A one-dimensional cluster ABCD with contact forces

The real line holds one particle A of mass 1, one particle B of mass 2, one particle C of mass 4 and a fixed centre D. H = Σpᵢ²/2mᵢ + Σgᵢⱼδ(xᵢ − xⱼ) over six pairs (ħ = 1), where g(AB) = 1, g(AC) = −1, g(AD) = −4, g(BC) = −1, g(BD) = −4 and g(CD) = 0. Is ABCD stable, and where is the bottom E of its spectrum?

Decimal bounds, including those on the margin of stability, are rounded outwards (lower ones down, upper ones up). Percentages come from the printed bounds.

A pair of reduced mass μ has the cusp exp(−κ|x|), with κ = −μg: κ(AB) = −1 × 2/3 = −2/3, κ(AC) = 1 × 4/5 = 4/5, κ(AD) = 4 × 1 = 4, κ(BC) = 1 × 4/3 = 4/3, κ(BD) = 4 × 2 = 8 and κ(CD) = 0 × 4 = 0. So AC is bound at −½ × 4/5 × 1 = −2/5, AD is bound at −½ × 4 × 4 = −8, BC is bound at −½ × 4/3 × 1 = −2/3 and BD is bound at −½ × 8 × 4 = −16.

Share each particle's kinetic energy equally among its attractive pairs (two for A, two for B, two for C), which then have reduced masses μ(AC) = 8/5, μ(AD) = 2, μ(BC) = 8/3 and μ(BD) = 4. Dropping the AB repulsion leaves E ≥ −Σμg²/2 = −752/15 ≥ −50.1334.

Barta: E is at least the least Hψ/ψ of any positive ψ. The product ψ of the six cusps cancels every δ, and decays in each gap at the rate a = Σκ of the pairs spanning it. With vᵢ = −∂ᵢ ln ψ/mᵢ, the twelve orderings up to reflection have
ordering | a | v | Hψ/ψ = −Σ½mv² | probability
ABCD | 62/15, 212/15, 12 | −62/15, −5, 8/15, 0 | −307/9 | 0.0211
ABDC | 62/15, 212/15, 32/15 | −62/15, −5, 0, 8/15 | −307/9 | 0.1187
ACBD | 62/15, 14/3, 12 | −62/15, −2/15, −11/3, 0 | −991/45 | 0.0639
ACDB | 62/15, 14/3, 26/3 | −62/15, −2/15, 0, 13/3 | −1231/45 | 0.0885
ADBC | 62/15, 122/15, 32/15 | −62/15, 0, 3, 8/15 | −163/9 | 0.2063
ADCB | 62/15, 122/15, 26/3 | −62/15, 0, −2/15, 13/3 | −1231/45 | 0.0508
BACD | 26/3, 212/15, 12 | −13/3, −82/15, 8/15, 0 | −1543/45 | 0.0101
BADC | 26/3, 212/15, 32/15 | −13/3, −82/15, 0, 8/15 | −1543/45 | 0.0566
BCAD | 26/3, 122/15, 12 | −13/3, 2/15, −58/15, 0 | −1183/45 | 0.0175
BDAC | 26/3, 14/3, 32/15 | −13/3, 0, 38/15, 8/15 | −203/9 | 0.1715
CABD | 32/15, 14/3, 12 | −8/15, −38/15, −11/3, 0 | −155/9 | 0.1239
CBAD | 32/15, 122/15, 12 | −8/15, −3, −58/15, 0 | −767/45 | 0.0711
The least value, in BACD and BADC, proves E ≥ −1543/45 ≥ −34.2889. The probabilities go as 1/Πa, and averaging with their unrounded values gives E ≤ −23.6846.

The v need not be a gradient. Squaring ∂ᵢ + mᵢvᵢ proves E ≥ −max Σ½mv² whenever the separation speeds of two neighbours, before and after their exchange, add up to at least −2g: −2 for AB, 2 for AC, 8 for AD, 2 for BC, 8 for BD and 0 for CD. The centre D keeps v = 0. The optimum rounds to this, with v reversed and negated in mirror images.
ordering | v | Σ½mv²
ABCD | −3.45, −4.26, 0.71, 0 | 25.10705
ABDC | −3.45, −4.27, 0, 0.71 | 25.19235
ACBD | −4.09, −0.92, −3.89, 0 | 25.18895
ACDB | −4.05, −0.23, 0, 4.11 | 25.19915
ADBC | −3.9, 0, 3.73, 1.37 | 25.2717
ADCB | −4.01, 0, −0.23, 4.13 | 25.20275
BACD | −3.59, −4.78, 0.7, 0 | 25.2923
BADC | −3.58, −4.76, 0, 0.7 | 25.1252
BCAD | −4.09, −0.51, −3.99, 0 | 25.20835
BDAC | −4, 0, 3.24, 1.42 | 25.2816
CABD | −1.63, −2.8, −4, 0 | 25.2338
CBAD | −1.72, −3.3, −4.1, 0 | 25.2118
In ABDC, for instance, AB has −0.82 − 1.18 = −2 with BADC, BD has 4.27 + 3.73 = 8 with ADBC and DC has 0.71 − 0.71 = 0 with ABCD. Hence E ≥ −25.2923.

For an upper bound, let the rate in a gap depend freely on the two groups that it separates: a = 4 for A–BCD, 8.3 for B–ACD, 3.9 for C–ABD, 14.1 for D–ABC, 13.1 for AB–CD, 6.6 for AC–BD and 10.4 for AD–BC.
ordering | probability, rounded to sum to 1 | v | Σ½mv² | contacts Σga
ABCD | 0.0380 | −4, −4.55, −0.25, 0 | 28.83 | 4 − 13.1 = −9.1
ABDC | 0.1376 | −4, −4.55, 0, 0.975 | 30.60 | 4 − 52.4 = −48.4
ACBD | 0.0755 | −4, −0.65, −3.75, 0 | 22.91 | −4 − 6.6 − 56.4 = −67
ACDB | 0.1283 | −4, −0.65, 0, 4.15 | 26.07 | −4 − 33.2 = −37.2
ADBC | 0.1733 | −4, 0, 3.25, 0.975 | 20.46 | −16 − 41.6 − 3.9 = −61.5
ADCB | 0.0814 | −4, 0, 0.525, 4.15 | 25.77 | −16 − 8.3 = −24.3
BACD | 0.0183 | −4.15, −4.8, −0.25, 0 | 28.87 | 8.3 − 13.1 = −4.8
BADC | 0.0663 | −4.15, −4.8, 0, 0.975 | 30.64 | 8.3 − 52.4 = −44.1
BCAD | 0.0231 | −4.15, −0.525, −3.7, 0 | 24.62 | −8.3 − 10.4 − 56.4 = −75.1
BDAC | 0.1316 | −4.15, 0, 2.7, 0.975 | 22.77 | −33.2 − 26.4 − 3.9 = −63.5
CABD | 0.0775 | −0.975, −2.7, −3.75, 0 | 19.61 | −3.9 + 6.6 − 56.4 = −53.7
CBAD | 0.0491 | −0.975, −3.25, −3.7, 0 | 19.31 | −3.9 + 10.4 − 56.4 = −49.9
The unrounded entries give E ≤ −24.5657, and sums of 3, 8 and 24 such functions give −24.6953, −24.7645 and −24.7894 (0.65 s).

Against E ≤ −24.7894, relative gaps are 102% for shared kinetic energy, 38% for Barta and 1.7% for the unrounded v, whose bound is −25.2114 (20 ms). Dropping the AB repulsion lowers that to −27.818. Uncertified, the optimum's multipliers (and the trial state) give probability 0.150 (0.169) to ADBC, 0.162 (0.150) to ABDC and 0.146 (0.131) to ACDB, the trial state's three likeliest orderings, while ⟨δ⟩ is 2.36 (2.39) for AB, 2.38 (2.17) for AC, 3.83 (3.79) for AD, 3.29 (2.88) for BC, 7.95 (7.94) for BD and 2.81 (3.10) for CD.

The same bound on the fragments gives thresholds of at least −21.5927 for C + ABD, at least −17.7093 for A + BCD, −82/5 for AC + BD, at least −9.3756 for B + ACD, −26/3 for AD + BC, at least −0.8316 for D + ABC and 0 for AB + CD. So ABCD is stable, by at least 3.1967, or about 13% of |E|.